Conditions for an energy difference from 2-RDM bounds: 8 electrons in 7 orbitals of the molecule CC1=CC1O

The molecule C₄H₆O (SMILES CC1=CC1O, with its heavy atoms numbered from the left). Bond lengths in Å: C2–C3 1.31; C1–H7, C1–H8 1.09. We keep 8 electrons in 7 localized RHF/6-31G orbitals, and freeze the other 30. Filled in the mean field: 1 = sp(O), 2 = σ(C1–H8), 3 = σ(C1–H7), 4 = π(C2–C3). Empty: 5 = π*(C2–C3), 6 = σ*(C1–H7), 7 = σ*(C1–H8).

H = Σ h_pq E_pq + ½ Σ (pq|rs)(E_pq E_rs − δ_qr E_ps), where E_pq = a_p†a_q + b_p†b_q, and a and b annihilate up and down electrons. Our bounds are for this finite model, defined by these rounded integrals, with h_pq = h_qp, (pq|rs) = (qp|rs) = (rs|pq) and all others zero. Repulsion integrals under 6 were replaced by their mean field. All energies are in millihartree.
h11 = −2486, h22 = −2824, h33 = −2829, h44 = −2112, h55 = −1836, h66 = −1966, h77 = −1958, h12 = 3, h13 = −1, h14 = 8, h23 = −141, h24 = 3, h26 = −45, h27 = −238, h34 = −33, h35 = 49, h36 = −228, h37 = −56, h45 = −189, h46 = −33, h56 = −6, h57 = 4, h67 = −26
(11|11) = 888, (11|22) = 120, (11|33) = 126, (11|44) = 192, (11|55) = 186, (11|66) = 126, (11|77) = 121, (22|22) = 680, (22|33) = 409, (22|44) = 215, (22|55) = 234, (22|66) = 414, (22|77) = 632, (33|33) = 674, (33|44) = 214, (33|55) = 236, (33|66) = 628, (33|77) = 415, (44|44) = 449, (44|55) = 464, (44|66) = 212, (44|77) = 213, (55|55) = 505, (55|66) = 234, (55|77) = 232, (66|66) = 633, (66|77) = 420, (77|77) = 635
(23|23) = 19, (26|26) = 20, (27|27) = 158, (35|35) = 7, (36|36) = 157, (37|37) = 20, (45|45) = 137, (67|67) = 20
(11|14) = −14, (11|27) = 11, (11|35) = 6, (11|36) = 7, (22|23) = 20, (22|26) = 10, (22|35) = −22, (22|36) = 96, (22|37) = 26, (22|45) = 43, (22|46) = 9, (22|56) = −19, (22|67) = 6, (33|23) = 21, (33|26) = 27, (33|27) = 96, (33|34) = −6, (33|35) = −44, (33|36) = −6, (33|37) = 10, (33|45) = 51, (33|46) = 19, (33|56) = −12, (33|67) = 7, (44|26) = −6, (44|27) = 21, (44|35) = 20, (44|36) = 23, (44|46) = −14, (44|67) = −7, (55|26) = −6, (55|27) = 29, (55|34) = 7, (55|35) = 22, (55|36) = 30, (55|45) = 15, (55|46) = −14, (55|67) = −8, (66|23) = 14, (66|26) = 20, (66|27) = 100, (66|35) = −40, (66|36) = −17, (66|45) = 50, (66|46) = 20, (66|56) = −12, (77|23) = 13, (77|27) = −15, (77|35) = −22, (77|36) = 101, (77|37) = 20, (77|45) = 44, (77|46) = 9, (77|56) = −20
(23|26) = 17, (23|27) = 7, (23|36) = 7, (23|37) = 17, (23|67) = 15, (26|37) = 15, (26|67) = 18, (27|35) = −8, (27|36) = 41, (27|45) = 13, (27|56) = −8, (34|36) = 8, (34|45) = 12, (36|45) = 9, (36|56) = −17, (37|67) = 18, (45|56) = −10

Let Δ be the energy of the lowest triplet with 8 electrons less that of the lowest singlet with 8, which is a spin gap within these orbitals. The difference of two lower bounds only estimates Δ. A rigorous window takes each lower bound against the other state's upper bound, so its width is the sum of the two gaps. Which conditions narrow it? The variational 2-RDM (two-electron reduced density matrix) lower bound, or bootstrap, is a semidefinite program. Its unknowns are the one- and two-body moments (expectation values), and it minimizes ⟨H⟩ under conditions that the true state meets. The moments that it finds, the minimizer, need not be those of any state. They can be taken real, and averaged over spin rotations. For an open shell, averaging over rotations makes the program smaller but the bound weaker. We start with the sum rules ⟨N⟩ = 8, ⟨E_pq N⟩ = 8⟨E_pq⟩ and ⟨S²⟩ = 0 for the singlet, or ⟨N⟩ = 8, ⟨E_pq N⟩ = 8⟨E_pq⟩ and ⟨S²⟩ = 2 for the triplet, and with ⟨O†O⟩ ≥ 0 for every O that removes two electrons (the P condition), adds two (Q) or moves one (G). At each step we try further conditions, going on to larger ones, up to a limit, if none gains much. We shortlist them by their results, and from that list keep for both states the cheapest that narrows the window at least nine tenths as much as the best. Where a cost differs between the states we give the larger.

For orbital 1, say, α1 = a1†a1, β1 = b1†b1, α1′ = 1 − α1, n1 = E11, m1 = 2 − n1, q1 = n1 − 1, S1 is its spin, and z1 and s1 project on zero and single occupation. Numbers are computed in floating point unless they are called proved. Proved bounds are rounded outwards. Unproved energies and gains can be off by 1 in their last digit, as we round them so that they add up. Working uses the printed numbers, an expectation value given without working uses the unrounded moments, and a 0 may be a small number rounded.

The upper bounds come from trial states. Their main configurations are given as the number of electrons in each orbital, with their weights rounded down.
With 8 electrons, the lowest singlet eigenvector is at −12802.195, with 2222000 94.9%, 2220200 3.1%, 2202020 0.80%, 2022002 0.78%, 2112011 0.11%, 2020202 0.02%.
With 8 electrons, the lowest triplet eigenvector is at −12570.369, with 2221100 96.3%, 2221010 1.1%, 2021102 0.80%, 2201120 0.80%, 2212100 0.46%, 2111111 0.11%.
They put Δ at 231.826.

Step 1. P, Q and G leave gaps of 1.467 and 14.927. So the difference of the two lower bounds has an error of −13.460, and the window on Δ has width 16.394.

We look at the singlet. We show a few of the moments, rounded, in units of 10⁻⁵. We mostly pick ones that differ a lot from the trial state's, or that a test below depends on.
moment | meaning | trial state | minimizer
z3 | σ(C1–H7) empty | 845 | 931
m2m4 | holes in σ(C1–H8) times holes in π(C2–C3) | 136 | 2167
m4n7 | holes in π(C2–C3) times electrons in σ*(C1–H8) | 136 | 2257
n5n7 | electrons in π*(C2–C3) times electrons in σ*(C1–H8) | 141 | 2264
S3·S7 | spin correlation of σ(C1–H7) and σ*(C1–H8) | 27 | 44
E63² | a pair from σ(C1–H7) to σ*(C1–H7) | −18181 | −18837
E72² | a pair from σ(C1–H8) to σ*(C1–H8) | −18078 | −18692
Against the trial state, the minimizer changes the terms of H that move no electrons by +1.69. Among the others, it saves most on moving a pair from σ(C1–H7) to σ*(C1–H7) (−1.03), then a pair from σ(C1–H8) to σ*(C1–H8) (−0.97).
With K = n5 + n6 + n7 electrons excited, ⟨K(K − 1)⟩/⟨K⟩ would be 1 for double excitations alone. It is 1.05 in the trial state and 1.67 in the minimizer, whose excitations come in larger bunches.

To find the numbered tests, we scan thousands of simple inequalities at the minimizer, and pick a few that it breaks, favouring short ones with a large estimated gain.

(1) The spin of σ*(C1–H8) can couple to σ(C1–H7) only while that holds one electron, and S3·S7 is −¾ in a singlet and ¼ in a triplet. So S3·S7 ≤ ¼ s3.
⟨¼ s3 − S3·S7⟩ = ¼(65) − 44 = −27.75, which is impossible. The trial state gives 11.1. Mixing in 27.75/38.85 ≈ 71% of the trial state would repair it, so alone it can close at most that much of the gap.

We look at the triplet. The unit is now 10⁻³.
moment | meaning | trial state | minimizer
s4 | π(C2–C3) singly occupied | 994 | 797
s5 | π*(C2–C3) singly occupied | 987 | 792
m2n7 | holes in σ(C1–H8) times electrons in σ*(C1–H8) | 35 | 92
S4·S7 | spin correlation of π(C2–C3) and σ*(C1–H8) | 0 | 14
E72² | a pair from σ(C1–H8) to σ*(C1–H8) | −181 | −258
Against the trial state, the minimizer changes the terms of H that move no electrons by +17.18. Among the others, it saves most on moving a pair from σ(C1–H8) to σ*(C1–H8) (−12.11), then a pair from σ(C1–H7) to σ*(C1–H7) (−11.80), then a pair from π(C2–C3) to π*(C2–C3) (−9.91).

Erdahl's T2 condition is ⟨O†O + OO†⟩ ≥ 0 for any sum O of products of a creator followed by two annihilators. The three-body terms cancel.
(2) This tests the spins and occupations of σ(C1–H8), π*(C2–C3) and σ*(C1–H8) with the T2 operators u = E52a7 and v = E57a2, writing (u,v) for ⟨u†v + vu†⟩.
(u,u) = ⟨½ m2 + ½ n7 + ½ m2q5 − ½ m2n7 − ½ q5n7 − 2 S2·S5⟩ = ½(58) + ½(58) + ½(0) − ½(92) − ½(0) − 2(14) = −16, which is already impossible
(v,v) = ⟨½ m2 + ½ n7 + ½ m2q5 − ½ m2n7 − ½ q5n7 − 2 S5·S7⟩ = ½(58) + ½(58) + ½(0) − ½(92) − ½(0) − 2(14) = −16, which is already impossible
(u,v) = ⟨−¼ m2 − ¼ n7 − ¼ m2q5 + ¼ m2n7 + ¼ q5n7 + S2·S5 − S2·S7 + S5·S7⟩ = −¼(58) − ¼(58) − ¼(0) + ¼(92) + ¼(0) + 14 − 4 + 14 = 18
For O = u − v, (O,O) = −16 + (−16) − 2(18) = −68, which is impossible. The trial state gives 1.7.

(3) W = S1·S7 − 3 S4·S7 vanishes unless σ*(C1–H8) has an unpaired electron. If only orbital 1 has one too, W ≥ −¾, and if only 4 has, W ≥ −¾. If both have, W is −½ in the quartet and ½ ± ½√13 in the doublets. So, rounding down, W ≥ −(11/8) s7.
⟨(11/8) s7 + S1·S7 − 3 S4·S7⟩ = (11/8)(23) + 0 − 3(14) ≈ −10.4, which is impossible. The trial state gives 1.9. So alone it can close at most 10.4/12.3 ≈ 85% of the gap.

T1 is like T2, but for products of three annihilators. T2′ extends T2 by letting each of its two squares add its own single annihilators, on any of the same orbitals, to O. Braces limit O to some orbitals. Three sets in braces give the orbitals for each of O's three factors. Doublet or quartet limits O to that spin. We can ask that a few orbitals have a positive reduced density matrix, with only the electron numbers and spins that the other orbitals can complete. Its higher moments are new unknowns, shared with any other condition on those orbitals.
A condition's cost is its number of Lagrange multipliers: one for an equation or inequality, and r(r + 1)/2 for each spin block with r rows, which makes 3724 for P, Q and G. Its gain is the rise in the bound when we add it and solve again.
To search for good orbitals for a type of condition, we estimate the gains of many choices for one state, solve with up to three of the most promising, and list the best for that state. Other candidates may just take the orbitals of a numbered test. In all we solve with 18 conditions, and list 10.
condition | cost | singlet's gain | triplet's gain | error | width
(1) alone | 1 | 0.013 | 0.635 | −12.838 | 15.746
(3) alone | 1 | 0.000 | 0.611 | −12.849 | 15.783
(2) with any coefficients | 3 | 0.001 | 3.470 | −9.991 | 12.923
density matrix of {3,7} | 15 | 0.013 | 0.865 | −12.608 | 15.516
T2 on {2,4} | 39 | 0.000 | 1.176 | −12.284 | 15.218
quartet T2 on {2,3}†{2,6,7}{3,6,7} | 78 | 0.564 | 0.000 | −14.024 | 15.830
density matrix of {1,4,7} | 105 | 0.000 | 1.835 | −11.625 | 14.559
(2) for every choice of orbitals | 105 | 0.001 | 7.360 | −6.101 | 9.033
T1 on {2,4,5,7} | 220 | 0.010 | 6.256 | −7.214 | 10.128
T2′ on {4,5}†{2,3}{6,7} | 442 | 0.015 | 9.555 | −3.920 | 6.824
We keep T2′ on {4,5}†{2,3}{6,7}, and the gaps become 1.452 and 5.372.

Step 2. The triplet has the larger gap. The unit is now 10⁻⁴.
moment | meaning | trial state | minimizer
q4 | excess electrons in π(C2–C3) | 56 | 872
s4 | π(C2–C3) singly occupied | 9943 | 9070
n6n7 | electrons in σ*(C1–H7) times electrons in σ*(C1–H8) | 18 | 323
S3·S7 | spin correlation of σ(C1–H7) and σ*(C1–H8) | 3 | 73
E54² | a pair from π(C2–C3) to π*(C2–C3) | −1 | −328

The negative eigenvalues of the whole T1 matrix, over spin orbitals, add up to −1235 in those units, with most weight on products of the orbitals 346 (11%), 356 (10%), 236 (10%) and 367 (9%). Those of T2 add up to −4483, led by 6†37 (4%), 3†26 (3%), 7†26 (3%) and 5†36 (3%).

(4) This tests a diagonal element of T2 on σ(C1–H8), σ*(C1–H7) and σ*(C1–H8), with u = E62a7.
(u,u) = ⟨n7 + ½ m2n6 − ½ m2n7 − ½ n6n7 − 2 S2·S6⟩ = 344 + ½(325) − ½(538) − ½(323) − 2(70) = −64, which is impossible. The trial state gives 5.1.

(5) The spin of σ(C1–H7) can couple to σ*(C1–H8) only while that holds one electron. So S3·S7 ≤ ¼ s7.
⟨¼ s7 − S3·S7⟩ = ¼(146) − 73 = −36.5, which is impossible. The trial state gives 0.7.

We solve with 18 conditions, and list 9.
condition | cost | singlet's gain | triplet's gain | error | width
(4) alone | 1 | 0.002 | 0.328 | −3.594 | 6.494
density matrix of {3,7} | 15 | 0.014 | 0.574 | −3.360 | 6.236
T2 on {3,7} | 39 | 0.007 | 0.187 | −3.740 | 6.630
T2′ on {3,7} | 81 | 0.012 | 0.514 | −3.418 | 6.298
T2′ on {2,3}†{7}{2,3} | 115 | 0.041 | 0.659 | −3.302 | 6.124
density matrices of {2,3,7}, {3,4,7}, {3,5,6} and {3,6,7} | 420 | 0.705 | 3.085 | −1.540 | 3.034
T2 on {2,6,7} | 423 | 0.060 | 0.549 | −3.431 | 6.215
T2′ on {2,3,4,6}†{7}{2,3,7} | 501 | 0.619 | 1.425 | −3.114 | 4.780
T1 on {2,3,5,6,7} | 875 | 1.173 | 3.444 | −1.649 | 2.207
We keep T1 on {2,3,5,6,7}, and the gaps become 0.279 and 1.928.

Step 3. The triplet has the larger gap.
moment | meaning | trial state | minimizer
q4 | excess electrons in π(C2–C3) | 56 | 264
s4 | π(C2–C3) singly occupied | 9943 | 9716
m3q4 | holes in σ(C1–H7) times excess electrons in π(C2–C3) | 52 | 112
S4·S6 | spin correlation of π(C2–C3) and σ*(C1–H7) | 31 | 54
E43 | an electron from σ(C1–H7) to π(C2–C3) | 698 | 899

(6) This tests the spins and occupations of σ(C1–H7), π(C2–C3) and σ*(C1–H7) with the T1 operators u = a3b4a6, v = a3a4b6 and w = b3a4a6.
(u,u) = ⟨α3β4α6 + α3′β4′α6′⟩ = ⟨¼ m3 + ¼ n6 − ¼ m3q4 − ¼ m3n6 + ¼ q4n6 − ⅓ S3·S4 + ⅓ S3·S6 − ⅓ S4·S6⟩ = 17
(v,v) = ⟨α3α4β6 + α3′α4′β6′⟩ = ⟨¼ m3 + ¼ n6 − ¼ m3q4 − ¼ m3n6 + ¼ q4n6 + ⅓ S3·S4 − ⅓ S3·S6 − ⅓ S4·S6⟩ = 32
(w,w) = ⟨β3α4α6 + β3′α4′α6′⟩ = ⟨¼ m3 + ¼ n6 − ¼ m3q4 − ¼ m3n6 + ¼ q4n6 − ⅓ S3·S4 − ⅓ S3·S6 + ⅓ S4·S6⟩ = 53
(u,v) = ⟨−a4†b6†b4a6⟩ = ⟨⅔ S4·S6⟩ = 36
(u,w) = ⟨−a3†b4†b3a4⟩ = ⟨⅔ S3·S4⟩ = 15
(v,w) = ⟨−a3†b6†b3a6⟩ = ⟨⅔ S3·S6⟩ = 0
For O = 3u − 2v − w, (O,O) = 9(17) + 4(32) + 53 − 12(36) − 6(15) + 4(0) = −188, which is impossible. The trial state gives 126.

(7) This tests the amplitude for moving an electron from σ(C1–H7) to π(C2–C3) with the T2′ operators u = E46a3, v = E43a6 and w = a4E46.
(u,u) = ⟨½ m3 + ½ n6 + ½ m3q4 − ½ m3n6 − ½ q4n6 − 2 S4·S6⟩ = 59
(v,v) = ⟨½ m3 + ½ n6 + ½ m3q4 − ½ m3n6 − ½ q4n6 − 2 S3·S4⟩ = 123
(w,w) = ⟨½ − ½ q4 + ½ s4 − 2 S4·S6⟩ = 9617
(u,v) = ⟨−¼ m3 − ¼ n6 − ¼ m3q4 + ¼ m3n6 + ¼ q4n6 + S3·S4 − S3·S6 + S4·S6⟩ = −7
(u,w) = ⟨−½ E43 − ½ E43n4 + ½ E43n6⟩ = −892
(v,w) = ⟨E43 − ½ E43n4 + ½ E63E46⟩ = 443
For O = 11u − 2v + w, (O,O) = 121(59) + 4(123) + 9617 − 44(−7) + 22(−892) − 4(443) = −3840, which is impossible. The trial state gives 2303.

We solve with 14 conditions, and list 8.
condition | cost | singlet's gain | triplet's gain | error | width
T1 on {3}{4}{6} | 4 | 0.000 | 0.148 | −1.501 | 2.059
(7) with any coefficients | 6 | 0.000 | 0.129 | −1.520 | 2.078
T1 on {3,4,6} | 37 | 0.006 | 0.306 | −1.349 | 1.895
(7) for every choice of orbitals | 210 | 0.000 | 0.110 | −1.539 | 2.097
T1 on {3,4,5,6} | 220 | 0.074 | 0.840 | −0.883 | 1.293
T2 on {3,4,6} | 423 | 0.021 | 0.575 | −1.095 | 1.611
quartet T2 on {2,3,4,6}†{2,4,6,7}{3,4,6,7} | 820 | 0.037 | 0.004 | −1.682 | 2.166
T2′ on {3,4,5}†{3,6}{3,4,5} | 981 | 0.030 | 0.886 | −0.793 | 1.291
We keep T1 on {3,4,5,6}, and the gaps become 0.205 and 1.088.

For comparison, P, Q and G would leave 0.135 and 0.358 with all of T1 at a cost of 6958, or 0.009 and 0.232 with all of T2′ at a cost of 74781.

For the member of the multiplet with Sz = S, which S₊ annihilates, instead of the average over rotations, P, Q and G alone would cost 10675 and leave an energy gap of 1.146 for the triplet.

For the conditions that we kept, the Lagrange multipliers write H as a constant plus terms with nonnegative expectation values (a sum-of-squares certificate, too long to print). Rounding them and the trial states, checking in exact arithmetic and rounding the result outwards proves −12802.401 ≤ E(singlet) ≤ −12802.195 and −12571.458 ≤ E(triplet) ≤ −12570.369.
So 230.737 ≤ Δ ≤ 232.032.